Four electrons in a double well, in one dimension

Four electrons (ħ = m = 1) move in the continuum on the whole line, in the potential v(x) = −5/cosh²(x + 1) − 5/cosh²(x − 1). They have the softened Coulomb repulsion w(r) = 1/√(r² + 1). E is the lowest singlet, and E′ the lowest triplet.

Bounds, including those on v and orbital energies, are rounded outwards (lower ones down, upper ones up). Gaps come from the printed numbers.

Cutting the line at ±7 with Neumann conditions can only lower E, and v ≥ −0.001 outside. With one, two, three or four electrons out there, their repulsion dropped and the rest bounded as below, the energy is at least −10.994 − 0.001 = −10.995, −8.339 − 2 × 0.001 = −8.341, −4.529 − 3 × 0.001 = −4.532 or −4 × 0.001 = −0.004. So a lower bound for |x| < 7 holds on the whole line, up to −10.995.

Inside the cuts, orbitals 1 to 4 have energies of at least −4.529, −3.871, −2.294, −1.114. Dropping w gives E ≥ −2 × 4.529 − 2 × 3.871 = −16.800.

A preliminary trial state gives E ≤ −13. Bazley's inequality w ≥ P[P(w + c)⁻¹P]⁻¹P − c holds for any projection P and shift c > 0. If P keeps the orbital products with energy under the cutoff −13 + 6c, all others stay at or above −13, and a finite matrix gives the bound. Projected singly, the pairs in the orbitals (1,1,2,2), even or odd under exchange, would trade means for harmonic means:
pair | number | ⟨w⟩ | 1/⟨1/(w + 0.2)⟩ − 0.2
(1,1) even | 1 | 0.744 | 0.698
(1,2) odd | 3 | 0.690 − 0.155 ≈ 0.535 | 0.507
(1,2) even | 1 | 0.690 + 0.155 ≈ 0.845 | 0.818
(2,2) even | 1 | 0.671 | 0.598
First order is about −16.800 + 0.744 + 3 × 0.535 + 0.845 + 0.671 ≈ −12.935. The cutoff −11.8 keeps 21 singlets and gives −13.018. The best trial state's main configurations in the first eight orbitals have these uncertified weights.
orbitals | energy | in that matrix's lowest state | in the best trial state
(1,1,2,2) | −2 × 4.529 − 2 × 3.871 = −16.800 | 0.9722 | 0.9715
(1,2,2,3) | −4.529 − 2 × 3.871 − 2.294 = −14.565 | 0.0192 | 0.0189
(1,1,2,4) | −2 × 4.529 − 3.871 − 1.114 = −14.043 | 0.0081 | 0.0088
(1,1,3,3) | −2 × 4.529 − 2 × 2.294 = −13.646 | 0.0004 | 0.0005
all others | – | 0.0001 | 0.0003

Rayleigh–Ritz with walls at ±7 gives upper bounds, and gaps are relative to w's effect, 3.79.
c | cutoff | Neumann states | lower | upper | gap | time
0.2 | −11.8 | 21 | −13.018 | −13.005 | 0.34% | 40 ms
0.5 | −10 | 53 | −13.0107 | −13.0056 | 0.13% | 60 ms
1 | −7 | 235 | −13.00714 | −13.00624 | 0.024% | 0.12 s
1.5 | −4 | 702 | −13.00658 | −13.00632 | 0.0069% | 0.29 s
So −13.00658 ≤ E ≤ −13.00632. Removing electrons in turn (the least spin is lowest, by Lieb–Mattis) leaves three electrons in [−10.99306, −10.99294], costing 2.01326 to 2.01364, then two electrons in [−8.33833, −8.33832], costing 2.65461 to 2.65474, then one electron in [−4.52846, −4.52845], costing 3.80986 to 3.80988.

The same method encloses the other state.
state | bound without w (inside the cuts) | main orbitals and weight | lower | upper | minus E
lowest triplet | −15.223 | (1,1,2,3), 97% | −11.51382 | −11.51348 | [1.49250, 1.49310]

Other repulsions give:
w | E | E′ − E
0.1/√(r² + 1) | [−16.41295, −16.41293] | [1.56882, 1.56887]
0.25/√(r² + 1) | [−15.83731, −15.83723] | [1.55649, 1.55667]
0.5/√(r² + 1) | [−14.88502, −14.88485] | [1.53534, 1.53631]
1.5/√(r² + 1) | [−11.16281, −11.16199] | [1.10199, 1.45281]